Weighted Anderson clusters for the spin-(3/2, ½, ½, 3/2) Heisenberg chain of linked tetrahedra

Each cell n ∈ ℤ has spins aₙ, bₙ, cₙ and dₙ of lengths 3/2, ½, ½ and 3/2 (ħ = 1), and

H = Σₙ [aₙ·bₙ + aₙ·cₙ + aₙ·dₙ + bₙ·cₙ + bₙ·dₙ + cₙ·dₙ + 1.5 dₙ·aₙ₊₁].

Bound the ground-state energy per cell, e, by sharing each coupling among its copies in a finite cluster, equally and then optimally.

Gaps come from the printed, rounded bounds.

If the translates of K add up to H, then e is at least K's lowest level. All bounds are verified and rounded outwards. On the consecutive sites a₁, b₁, c₁, d₁, a₂ (written a₁…a₂), equal shares give

K = a₁·b₁ + a₁·c₁ + a₁·d₁ + b₁·c₁ + b₁·d₁ + c₁·d₁ + (3/2) d₁·a₂.

The lowest sectors of K begin at −(59 + 2√19)/8 ≈ −8.465 for total spin ½ (8 multiplets), −8.303 for 3/2 (13), −7.214 for 5/2 (12) and −3.106 for 7/2 (8). So e ≥ −8.465.

On a₁…b₂, equal shares give

K = (1/2) (a₁·b₁ + a₂·b₂) + a₁·c₁ + a₁·d₁ + b₁·c₁ + b₁·d₁ + c₁·d₁ + (3/2) d₁·a₂.

The lowest sectors of K begin at −8.375 for total spin 0 (8 multiplets), −9.1873 for 1 (21), −8.439 for 2 (25) and −7.290 for 3 (20). So e ≥ −9.188.

The lowest multiplet has ⟨a₁·b₁⟩ = 0.75 and ⟨a₂·b₂⟩ = −1.09. To first order, moving part of a positive coupling to a copy with a higher mean raises the level. Optimizing and rounding gives

K = 0.92 a₁·b₁ + 0.08 a₂·b₂ + a₁·c₁ + a₁·d₁ + b₁·c₁ + b₁·d₁ + c₁·d₁ + 1.5 d₁·a₂.

The lowest sectors of K begin at −8.446 for total spin 0, −8.438 for 1, −8.320 for 2 and −7.224 for 3. So e ≥ −8.446.

Matrix-product states of bond dimension χ give e ≤ −7.372 (χ = 2), −7.754 (χ = 4), −7.838 (χ = 8), −7.890 (χ = 16), −7.896 (χ = 32) and −7.898 (χ = 48). For 9 of the 16 clusters tried, picked by their results, the table has the lower bound with equal shares, that level's total spin, and the bound with optimized shares. A gap is the distance to −7.898 as a fraction of |e| ≈ 7.898.

cluster | spins | states | equal shares | total spin | gap | optimized | gap | time
a₁…a₂ | 5 | 256 | −8.465 | ½ | 7.2% | −8.465 | 7.2% | 0.01 s
d₁…a₃ | 6 | 1024 | −8.304 | 0 | 5.1% | −8.304 | 5.1% | 0.01 s
a₁…c₂ | 7 | 1024 | −8.934 | 3/2 | 13% | −8.374 | 6.0% | 0.02 s
b₁…d₂ | 7 | 1024 | −8.934 | 3/2 | 13% | −8.374 | 6.0% | 0.02 s
c₁…a₃ | 7 | 2048 | −9.013 | ½ | 14% | −8.304 | 5.1% | 0.04 s
d₁…b₃ | 7 | 2048 | −9.013 | ½ | 14% | −8.304 | 5.1% | 0.04 s
a₁…d₂ | 8 | 4096 | −8.465 | 0 | 7.2% | −8.304 | 5.1% | 0.2 s
a₁…a₃ | 9 | 16384 | −8.169 | ½ | 3.4% | −8.060 | 2.1% | 0.4 s
b₁…c₃ | 10 | 16384 | −9.517 | 0 | 20% | −8.304 | 5.1% | 0.3 s

So −8.060 ≤ e ≤ −7.898. The lower bound comes from the row a₁…a₃, whose shares are listed below. On c₁…a₃ optimizing gains 0.709. With the rest kept equal, reweighting cₙ·dₙ alone recovers over 99.9% of the unrounded gain; dₙ·aₙ₊₁ alone, 0.2% (separate gains need not add up).

On a₁…a₃, the rounded shares below, listed from left to right, prove e ≥ −8.060. At the optimum, some state of the lowest level gives all copies of a term one mean. The means are uncertified.

term | copies' means at equal shares | new shares | common mean at the optimum | trial state
aₙ·bₙ | −1.25, 0.00 | 0.28, 0.72 | 0.00002 | 0.000
aₙ·cₙ | −1.25, 0.00 | 0.28, 0.72 | −0.00002 | 0.000
aₙ·dₙ | −1.87, −2.34 | 0.35, 0.65 | −2.623 | −2.512
bₙ·cₙ | 0.25, −0.75 | 0.34, 0.66 | −0.750 | −0.750
bₙ·dₙ | 0.37, 0.00 | 0.37, 0.63 | −0.00002 | 0.000
cₙ·dₙ | 0.37, 0.00 | 0.37, 0.63 | 0.00002 | 0.000
dₙ·aₙ₊₁ | −3.23, −3.35 | 1.02, 0.48 | −3.125 | −3.091

With coupling J on dₙ·aₙ₊₁, the cluster a₁…b₂ has these rounded best shares. The upper bounds use χ ≤ 16.

J | equal-share bound | shares of aₙ·bₙ | e ≥ | e ≤
0.375 | −6.006 | 1, 0 | −5.035 | −4.839
0.75 | −6.958 | 1, 0 | −6.019 | −5.718
2.25 | −11.601 | 0.8, 0.2 | −11.089 | −10.281
3 | −14.113 | 0.75, 0.25 | −13.706 | −12.814